Ising model on the oblique lattice, with J₁, J₂, J₃, J₅ and J₅′

The infinite oblique lattice consists of the integer points (x, y), with metric R² = 3x² + 2xy + 4y². Each site has a spin σ = ±1, and H = Σ J σᵢσⱼ, counting each pair once, with couplings labelled by symmetry class.

class | R² | example | pairs per site
1 | 3 | (0,0) to (1,0) | 1
2 | 4 | (0,0) to (0,1) | 1
3 | 5 | (1,0) to (0,1) | 1
5 | 12 | (2,0) to (0,1), no site at its midpoint | 1
5′ | 12 | (0,0) to (2,0), a site at its midpoint | 1

Bound the ground-state energy per site, E₀, for (J₁, J₂, J₃, J₅, J₅′) = (4, 2, 1, −1, 1), (3, 1, 3, 1, 2), (−20, 8, −11, 1, 6), (−8, −7, 2, 1, 1) and (3, −3, −2, 2, 3).

With spatial averages C = ⟨σᵢσⱼ⟩, the energy per site is E = J₁C₁ + J₂C₂ + J₃C₃ + J₅C₅ + J₅′C₅′. An inequality that holds in every state of a small cluster can be averaged over all the cluster's symmetry images. That makes it a linear constraint on these moments in any configuration, periodic or not. Below, a, b, c, … are the values on a cluster's sites, in order, and brackets give the classes of their pairs. Each step adds a constraint that the last optimum violates, and minimizes E again. The steps were picked from a wider search, with the final certificate known.

For (4, 2, 1, −1, 1), E = 4C₁ + 2C₂ + C₃ − C₅ + C₅′. Term by term, E ≥ −9 at the moments (C₁, C₂, C₃, C₅, C₅′) = (−1, −1, −1, 1, −1).
On the triangle a (0,0), b (1,0), c (0,1) [ab in class 1; ac in 2; bc in 3], ⟨(a+b+c)²⟩ = 3 + 2C₁ + 2C₂ + 2C₃ ≥ 1, as the sum is odd, so L₁ = 1 + C₁ + C₂ + C₃ ≥ 0. It was −2 at the last optimum; now linear programming gives E ≥ −7 at (−1, −1, 1, 1, −1).
On the triangle a (1,0), b (2,0), c (0,1) [ab in 1; ac in 3; bc in 5], (a+b−c)² ≥ 1 gives L₂ = 1 + C₁ − C₃ − C₅ ≥ 0. It was −2; now E ≥ −5 at (−1, −1, 1, −1, −1).
On (0,0), (1,0), (2,0) [ab, bc in 1; ac in 5′], (a+b+c)² ≥ 1 gives L₃ = 1 + 2C₁ + C₅′ ≥ 0. It was −2; now E ≥ −4 at (0, −1, 0, 1, −1).
The certificate is E + 4 = 2L₁ + L₂ + (1/2)L₃ + (1/2)(1 + C₅′), in which no term is negative. From above, a search of periodic cells suggests σ = −1 only where x + 2y ≡ 0, 1 mod 4 (4-site cell). Per cell 2 of 4, 4 of 4, 2 of 4, 0 of 4 and 4 of 4 pairs are antiparallel, which matches the optimum, so E₀ = −4.
Relative to the ordering energy (a uniformly random configuration’s energy minus this one’s), 4, the gap went 125%, 75%, 25%, 0, and dropping one constraint reopens it to 75% (L₁), 25% (L₂) or 25% (L₃). For general couplings the multipliers are J₃ − J₅ on L₁, −J₅ on L₂, (J₁ − J₃ + 2J₅)/2 on L₃, J₂ − J₃ + J₅ on (1 + C₂) and (J₃ + 2J₅′ − J₁ − 2J₅)/2 on (1 + C₅′). Varying J₅′ alone, the proof holds for J₅′ ≥ 1/2. Below 1/2 the structure is beaten by σ = −1 only where x + y ≡ 0 mod 2 (2-site cell), with moments (−1, −1, 1, −1, 1).

For (3, 1, 3, 1, 2), E = 3C₁ + C₂ + 3C₃ + C₅ + 2C₅′. With L₁ to L₃, E ≥ −6 at (0, 0, −1, −1, −1).
On the sites of L₂, (a+b+c)² ≥ 1 gives L₄ = 1 + C₁ + C₃ + C₅ ≥ 0. It was −1; now E ≥ −5 at (0, 0, −1, 0, −1).
The certificate is E + 5 = L₁ + (1/2)L₃ + L₄ + (1 + C₃) + (3/2)(1 + C₅′). Take σ = −1 only where x − y ≡ 0, 1 mod 4 (4-site cell). Per cell 2 of 4, 2 of 4, 4 of 4, 2 of 4 and 4 of 4 pairs are antiparallel, which matches the optimum, so E₀ = −5.
Relative to the ordering energy, 5, the gap went 20%, 0, and dropping one constraint reopens it to 20% (L₁), 20% (L₃) or 20% (L₄). The simpler choice of σ = −1 only where x ≡ 0 mod 2 (2-site cell) has moments (−1, 1, −1, 1, 1), so the certificate's nonzero term is 1 + C₅′ = 2, and it lies (3/2)·2 = 3 above the lower bound.

For (−20, 8, −11, 1, 6), E = −20C₁ + 8C₂ − 11C₃ + C₅ + 6C₅′. With L₁ to L₄, E ≥ −46 at (1, −1, 1, −1, −1).
On the sites of L₁, (a−b+c)² ≥ 1 gives L₅ = 1 − C₁ + C₂ − C₃ ≥ 0. It was −2; now E ≥ −30 at (1, 1, 1, −1, −1).
On the sites of L₃, (a−b+c)² ≥ 1 gives L₆ = 1 − 2C₁ + C₅′ ≥ 0. It was −2; now E ≥ −18 at (1, 1, 1, −1, 1).
On the sites of L₂, (b+c−a)² ≥ 1 gives L₇ = 1 − C₁ − C₃ + C₅ ≥ 0. It was −2; now E ≥ −17 at (0, 0, 1, 0, −1).
The certificate is E + 17 = 8L₅ + (11/2)L₆ + L₇ + 2(1 − C₃) + (1/2)(1 + C₅′). Take σ = −1 only where x + y ≡ 0, 1 mod 4 (4-site cell). Per cell 2 of 4, 2 of 4, 0 of 4, 2 of 4 and 4 of 4 pairs are antiparallel, which matches the optimum, so E₀ = −17.
Relative to the ordering energy, 17, the gap went 171%, 76%, 5.9%, 0, and dropping one constraint reopens it to 88% (L₅), 65% (L₆) or 5.9% (L₇). For general couplings the multipliers are J₂ on L₅, (−J₁ − J₂ − J₅)/2 on L₆, J₅ on L₇, −J₂ − J₃ − J₅ on (1 − C₃) and (J₁ + J₂ + J₅ + 2J₅′)/2 on (1 + C₅′). Varying J₂ alone, the proof holds for 7 ≤ J₂ ≤ 10. Below 7 the structure is beaten by σ = +1 everywhere, with moments (1, 1, 1, 1, 1).

For (−8, −7, 2, 1, 1), E = −8C₁ − 7C₂ + 2C₃ + C₅ + C₅′. With L₁ to L₇, E ≥ −17 at (1, 1, −1, −1, 1).
On the sites of L₁, (b+c−a)² ≥ 1 gives L₈ = 1 − C₁ − C₂ + C₃ ≥ 0. It was −2; now E ≥ −11 at (1, 1, 1, 1, 1).
The certificate is E + 11 = L₆ + L₇ + 3L₈ + 2(1 − C₁) + 4(1 − C₂). Take σ = +1 everywhere. Per cell 0 of 1, 0 of 1, 0 of 1, 0 of 1 and 0 of 1 pairs are antiparallel, which matches the optimum, so E₀ = −11.
Relative to the ordering energy, 11, the gap went 55%, 0, and dropping one constraint reopens it to 18% (L₆), 18% (L₇) or 55% (L₈). As C₅′ = 1 + L₆ − 2(1 − C₁), and C₅′ ≤ 1 always, any configuration within ε of E₀ has 1 − ε ≤ C₅′ ≤ 1.

For (3, −3, −2, 2, 3), E = 3C₁ − 3C₂ − 2C₃ + 2C₅ + 3C₅′. With L₁ to L₈, E ≥ −8 at (0, 1, 1, 0, −1).
The certificate is E + 8 = (5/2)L₃ + 2L₇ + 3(1 − C₂) + (1/2)(1 + C₅′). Take σ = −1 only where x ≡ 0, 1 mod 4 (4-site cell). Per cell 2 of 4, 0 of 4, 2 of 4, 4 of 4 and 4 of 4 pairs are antiparallel, and the moments are (0, 1, 0, −1, −1), so E₀ = −8.
Relative to the ordering energy, 8, dropping one constraint reopens the gap to 63% (L₃) or 25% (L₇). The simpler choice of σ = −1 only where x + y ≡ 0 mod 2 (2-site cell) has moments (−1, −1, 1, −1, 1), so the certificate's nonzero terms are 1 − C₂ = 2 and 1 + C₅′ = 2, and it lies 3·2 + (1/2)·2 = 7 above the lower bound.

The searches whose results were kept took 0.2 s.